A copper complex with 24 nuclei, in a field

An electron spin 1/2 has H = 100 Sᶻ + Σ A S·I (model values, MHz) with 4 × ¹⁴N (I = 1, A = 10), 2 × ¹⁴N (I = 1, A = 6), 8 × ¹⁴N (I = 1, A = 4), 1 × ¹H (I = 1/2, A = 3), 8 × ³¹P (I = 1/2, A = 2) and 1 × ⁶³Cu (I = 3/2, A = −12). Bound the lowest energy E at M = Sᶻ + Σ Iᶻ = −25/2, −1/2 and 13/2.

Bounds are rounded outwards (lower ones down, upper ones up), and the pieces' minima and the coefficients in Hψ/ψ are rounded down. Gains and percentages come from the printed bounds.

A star of bonds has no sign problem, so by Perron–Frobenius each group's total spin K is maximal in the lowest state, K = (4, 2, 8, 1/2, 4, 3/2). Give each a piece A S·K + βSᶻ − μm, with m = Sᶻ + Kᶻ. These sum to H − μM if Σβ = 100 + 5μ, and then E ≥ μM + the sum of their minima. Their lower Breit–Rabi levels are −A/4 − μm − ½√(A²(K+½)² + 2Aβm + β²), or AK/2 ± β/2 − μm in the stretched states m = ±(K+½). With μ = 0, β = (44, 24, 15, 8, 9, 0) gives E ≥ −44.456 − 19.058 − 24.880 − 5.023 − 8.986 − 9.000 = −111.403 at every M.

Barta's bound is E ≥ min Hψ/ψ for any ψ > 0, with the off-diagonal elements made negative. View a group as 2K qubits with n up, and take ψ = Π zⁿ. To the diagonal energy, flip-flops add −Σ|A|z(2K − n)/2 with the electron up, and −Σ|A|n/(2z) with it down.

M = −25/2. The basis state Sᶻ = −1/2, Kᶻ = (4, −2, −8, −1/2, −4, −3/2) gives E ≤ −(100 + 10×4 − 6×2 − 4×8 − 3×1/2 − 2×4 + 12×3/2)/2 = −52.25. With μ = −3 the minima are:
  A = 10, β = 31, at m = −1/2: −2.5 − 1.5 − ½√(45² − 310 + 31²) ≥ −29.866
  A = 6, β = 16, at m = −3/2: −1.5 − 4.5 − ½√(15² − 288 + 16²) ≥ −12.947
  A = 4, β = 38, at m = −13/2: −1 − 19.5 − ½√(34² − 1976 + 38²) ≥ −32.990
  A = 3, β = 0, at m = −1 (stretched): 0.75 + 0 − 3 ≥ −2.250
  A = 2, β = 9, at m = −9/2 (stretched): 4 − 4.5 − 13.5 ≥ −14.000
  A = −12, β = −9, at m = −2 (stretched): −9 + 4.5 − 6 ≥ −10.500
So E ≥ −29.866 − 12.947 − 32.990 − 2.250 − 14.000 − 10.500 + 37.5 = −65.053. With z = (1.5, 0.56, 0.31, 0.22, 0.14, 1), Hψ/ψ is at least:
  electron up, Σn = 7: −83.84 + 12.5n₁ + 4.68n₂ + 2.62n₃ + 1.83n₄ + 1.14n₅, least at (0, 0, 0, 0, 4, 3): −79.28
  electron down, Σn = 8: −12.25 − 8.334n₁ − 8.358n₂ − 8.452n₃ − 8.319n₄ − 8.143n₅, least at (0, 0, 8, 0, 0, 0): −79.866
So E ≥ −79.866 by Barta. Diagonalizing 1140 states certifies [−60.5122, −60.5121], with ⟨Kᶻ⟩ ≈ (0.60, −0.88, −6.30, −0.45, −3.85, −1.28).

M = −1/2. The basis state Sᶻ = −1/2, Kᶻ = (4, 2, 0, −1/2, −4, −3/2) gives E ≤ −(100 + 10×4 + 6×2 − 3×1/2 − 2×4 + 12×3/2)/2 = −80.25. With μ = −1.7 the minima are:
  A = 10, β = 20.6, at m = 5/2: −2.5 + 4.25 − ½√(45² + 1030 + 20.6²) ≥ −27.744
  A = 6, β = 13.5, at m = 3/2: −1.5 + 2.55 − ½√(15² + 243 + 13.5²) ≥ −11.700
  A = 4, β = 45.4, at m = −1/2: −1 − 0.85 − ½√(34² − 181.6 + 45.4²) ≥ −29.398
  A = 3, β = 3.7, at m = 0: −0.75 − ½√(3² + 3.7²) ≥ −3.132
  A = 2, β = 14, at m = −7/2: −0.5 − 5.95 − ½√(9² − 196 + 14²) ≥ −10.950
  A = −12, β = −5.7, at m = −1: 3 − 1.7 − ½√(24² − 136.8 + 5.7²) ≥ −9.560
So E ≥ −27.744 − 11.700 − 29.398 − 3.132 − 10.950 − 9.560 + 0.85 = −91.634. With z = (1.9, 1.9, 1.8, 1, 1, 1), Hψ/ψ is at least:
  electron up, Σn = 19: −171.65 + 14.5n₁ + 8.7n₂ + 5.6n₃ + 3n₄ + 2n₅, least at (0, 0, 7, 1, 8, 3): −113.45
  electron down, Σn = 20: −12.25 − 7.632n₁ − 4.579n₂ − 3.112n₃ − 3n₄ − 2n₅, least at (8, 4, 8, 0, 0, 0): −116.518
So E ≥ −116.518 by Barta. Diagonalizing 6256 states certifies [−86.728, −86.727], with ⟨Kᶻ⟩ ≈ (3.06, 1.17, 0.77, −0.23, −3.45, −1.37).

M = 13/2. The basis state Sᶻ = −1/2, Kᶻ = (4, 2, 7, −1/2, −4, −3/2) gives E ≤ −(100 + 10×4 + 6×2 + 4×7 − 3×1/2 − 2×4 + 12×3/2)/2 = −94.25. With μ = −1.3 the minima are:
  A = 10, β = 17, at m = 7/2: −2.5 + 4.55 − ½√(45² + 1190 + 17²) ≥ −27.548
  A = 6, β = 13, at m = 3/2: −1.5 + 1.95 − ½√(15² + 234 + 13²) ≥ −12.080
  A = 4, β = 43, at m = 7/2: −1 + 4.55 − ½√(34² + 1204 + 43²) ≥ −28.889
  A = 3, β = 6, at m = 0: −0.75 − ½√(3² + 6²) ≥ −4.105
  A = 2, β = 19, at m = −5/2: −0.5 − 3.25 − ½√(9² − 190 + 19²) ≥ −11.688
  A = −12, β = −4.5, at m = −2 (stretched): −9 + 2.25 − 2.6 ≥ −9.350
So E ≥ −27.548 − 12.080 − 28.889 − 4.105 − 11.688 − 9.350 − 8.45 = −102.11. With z = (2.4, 3, 5, 1.7, 1, 1), Hψ/ψ is at least:
  electron up, Σn = 26: −308.3 + 17n₁ + 12n₂ + 12n₃ + 4.05n₄ + 2n₅, least at (0, 4, 10, 1, 8, 3): −120.25
  electron down, Σn = 27: −12.25 − 7.084n₁ − 4n₂ − 2.4n₃ − 2.383n₄ − 2n₅, least at (8, 4, 15, 0, 0, 0): −120.922
So E ≥ −120.922 by Barta. Diagonalizing 4394 states certifies [−97.075, −97.074], with ⟨Kᶻ⟩ ≈ (3.73, 1.79, 6.05, 0.11, −3.25, −1.45).

Each bound's distance from the upper end of E's enclosure, relative to that end's gain below the basis state. The last two bounds optimize a log ψ that is quadratic in the n's:
M | gain | pieces | Barta | quadratic, lower | quadratic, upper
−25/2 | 8.2621 | 55% | 234% | −60.91 (4.8%) | −60.5075 (0.056%)
−1/2 | 6.477 | 76% | 460% | −88.28 (24%) | −86.704 (0.36%)
13/2 | 2.824 | 178% | 844% | −98.73 (59%) | −97.034 (1.4%)